Proving the ground-state spin of a seven-site cluster with nine bonds as the repulsion varies

The seven sites have one orbital each, and the nine bonds are 1–2–3–4–5–6, 1–7, 2–4, 2–5 and 2–7. The Hamiltonian is H = −Σ tᵢⱼhᵢⱼ + U Σ nᵢ↑nᵢ↓, where hᵢⱼ = Σσ (c†ᵢσ cⱼσ + h.c.) hops along a bond. The hopping tᵢⱼ is −0.5 on 1–2 and 2–7, and −1 on the other bonds.

E(S) is the finite model's lowest energy with four electrons and total spin S. Which spin is lowest at each point of 0 ≤ U ≤ 1?

Lower bounds are rounded down, intervals where the spin is proved are rounded inwards, and those that contain a crossing outwards. Percentages come from the printed intervals.

The one-electron levels are −1.806, −1.117, −1, −0.598, 0.692, 1.099 and 2.729, so four free electrons close a shell below a gap of 0.117. Values on a grid prove nothing in between, but each E is a minimum of functions linear in U, and so is concave. It therefore lies above the chord through any two lower bounds, between their points, and below the straight line ⟨H(U)⟩ of any one trial state, whose slope is that state's number of doubly occupied sites. The lower bounds below come from verified Cholesky factorizations (the numbers of multiplets are 196 for S = 0 and 210 for S = 1; 0.3 s in all), and the lines from the lowest state at each point, rounded upwards.

U | E(0) ≥ | line above E(0) | E(1) ≥ | line above E(1) | other spins ≥
0 | −5.8443 | −5.8442 + 0.9737U | −5.7278 | −5.7277 + 0.3943U | −4.5200
0.21 | −5.6442 | −5.8397 + 0.9316U | −5.6478 | −5.7249 + 0.3673U | −4.5200
0.25 | −5.6214 | −5.7229 + 0.4068U | −5.6333 | −5.7237 + 0.3623U | −4.5200
0.3 | −5.6012 | −5.7209 + 0.3994U | −5.6153 | −5.722 + 0.356U | −4.5200
0.5 | −5.5242 | −5.7096 + 0.371U | −5.5466 | −5.7123 + 0.3316U | −4.5200
1 | −5.3552 | −5.6618 + 0.3067U | −5.3951 | −5.6706 + 0.2757U | −4.5200

The lines above E(1) from U = 0.5 and 1 meet at U ≈ 0.746, at a height of −5.4649. The nearest rival chord, under E(0), is at −5.4411 there and clears both ends too, so S = 1 on that whole interval. Between U = 0 and 0.21, the chord under E(1) minus the line −5.8442 + 0.9737U above E(0) goes from 0.1164 to −0.008077, which gives S = 0 from 0 up to 0.196. Between U = 0.21 and 0, the chord under E(0) minus the line −5.7249 + 0.3673U above E(1) goes from 0.003567 to −0.1194, which gives S = 1 from 0.21 down to 0.2040. The points were chosen one at a time, each near the middle of a long stretch that was still open. Using every interval's chords and the lines from its two ends, they decide this much:

point added | proved | share of the range left open
0 and 1 | S = 0 on (0, 0.18); S = 1 on (0.82, 1) | 64%
0.5 | S = 0 on (0, 0.19); S = 1 on (0.43, 1) | 24%
0.3 | S = 0 on (0, 0.19); S = 1 on (0.27, 1) | 8.0%
0.25 | S = 0 on (0, 0.195); S = 1 on (0.228, 1) | 3.3%
0.21 | S = 0 on (0, 0.2032); S = 1 on (0.204, 1) | 0.080%

The singlet and the triplet cross somewhere in 0.2032 ≤ U ≤ 0.2040. At U = 0.21 their lines' slopes are 0.9316 and 0.3673, so raising U favours the triplet.